Moments of a positive wave function for a sextic potential in three dimensions

(a) A particle in three dimensions has H = −∇² + V with V = r⁶/4 − r⁴ − 2r² (ħ²/2m = 1). E₀ is its lowest energy with angular momentum ℓ = 1. Enclose E₀ by the method of Handy and Bessis, with no trial state.
(b) As in (a), with ℓ = 2.

Bounds are rounded outwards (lower ones down, upper ones up). Gaps and percentages come from the rounded numbers as printed.

(a) Writing ψ = rYf(r), with Y a spherical harmonic, makes f a radial function in 5 dimensions, with ∇²f = f″ + 4f′/r and weight r⁴.

The lowest eigenfunction f is positive, so μₙ = (r²ⁿ e^(r²/2 − r⁴/8), f) are moments of a positive measure; set μ₀ = 1. Moving H onto the test function gives Eμₙ = (H(r²ⁿ e^(r²/2 − r⁴/8)), f), which fixes each next moment.

Eμ₀ = μ₁/2 − 5μ₀ gives μ₁ = 2E + 10. Now μ₁ ≥ 0, that is E ≥ −5.

Eμ₁ = −10μ₀ − 9μ₁ + 5μ₂/2 gives μ₂ = (4E² + 56E + 200)/5. By Cauchy–Schwarz, μ₀μ₂ − μ₁² ≥ 0, that is −4E² − 36E − 75 ≥ 0. Its real zeros are near −5.72 and −3.2753. It is negative for E ≥ −3.27, so E₀ < −3.27.

Eμ₂ = −28μ₁ − 13μ₂ + 9μ₃/2 gives μ₃ = (8E³ + 216E² + 2416E + 8000)/45. By Cauchy–Schwarz, μ₁μ₃ − μ₂² ≥ 0, that is −4E⁴ − 92E³ − 479E² − 50E + 2500 ≥ 0. Its real zeros are near −15.5, −5.63, −3.7742 and 1.90. It is negative on [−5, −3.78], so E₀ > −3.78.

So −3.78 ≤ E₀ ≤ −3.27, a gap of 10% of the height above the bottom of the well (5.07). Numerically (uncertified) E₀ ≈ −3.463. On the same scale the lower bounds −5.00 and −3.78 miss it by 30% and 6.3%, and the upper by 3.8%.

(b) Writing ψ = r²Yf(r), with Y a spherical harmonic, makes f a radial function in 7 dimensions, with ∇²f = f″ + 6f′/r and weight r⁶.

Eμ₀ = 3μ₁/2 − 7μ₀ gives μ₁ = (2E + 14)/3. Now μ₁ ≥ 0, that is E ≥ −7.

Eμ₁ = −14μ₀ − 11μ₁ + 7μ₂/2 gives μ₂ = (4E² + 72E + 392)/21. By Cauchy–Schwarz, μ₀μ₂ − μ₁² ≥ 0, that is −4E² − 44E − 49 ≥ 0. Its real zeros are near −9.74 and −1.2574. It is negative for E ≥ −1.25, so E₀ < −1.25.

Eμ₂ = −36μ₁ − 15μ₂ + 11μ₃/2 gives μ₃ = (8E³ + 264E² + 3952E + 18816)/231. By Cauchy–Schwarz, μ₁μ₃ − μ₂² ≥ 0, that is −4E⁴ − 116E³ − 645E² + 1862E + 9604 ≥ 0. Its real zeros are near −20.1, −9.33, −3.345 and 3.82. It is negative on [−7, −3.4], so E₀ > −3.4.

So −3.40 ≤ E₀ ≤ −1.25, a gap of 32% of the height above the bottom of the well (6.63). Numerically (uncertified) E₀ ≈ −1.911. On the same scale the lower bounds −7.00 and −3.40 miss it by 77% and 22%, and the upper by 10%.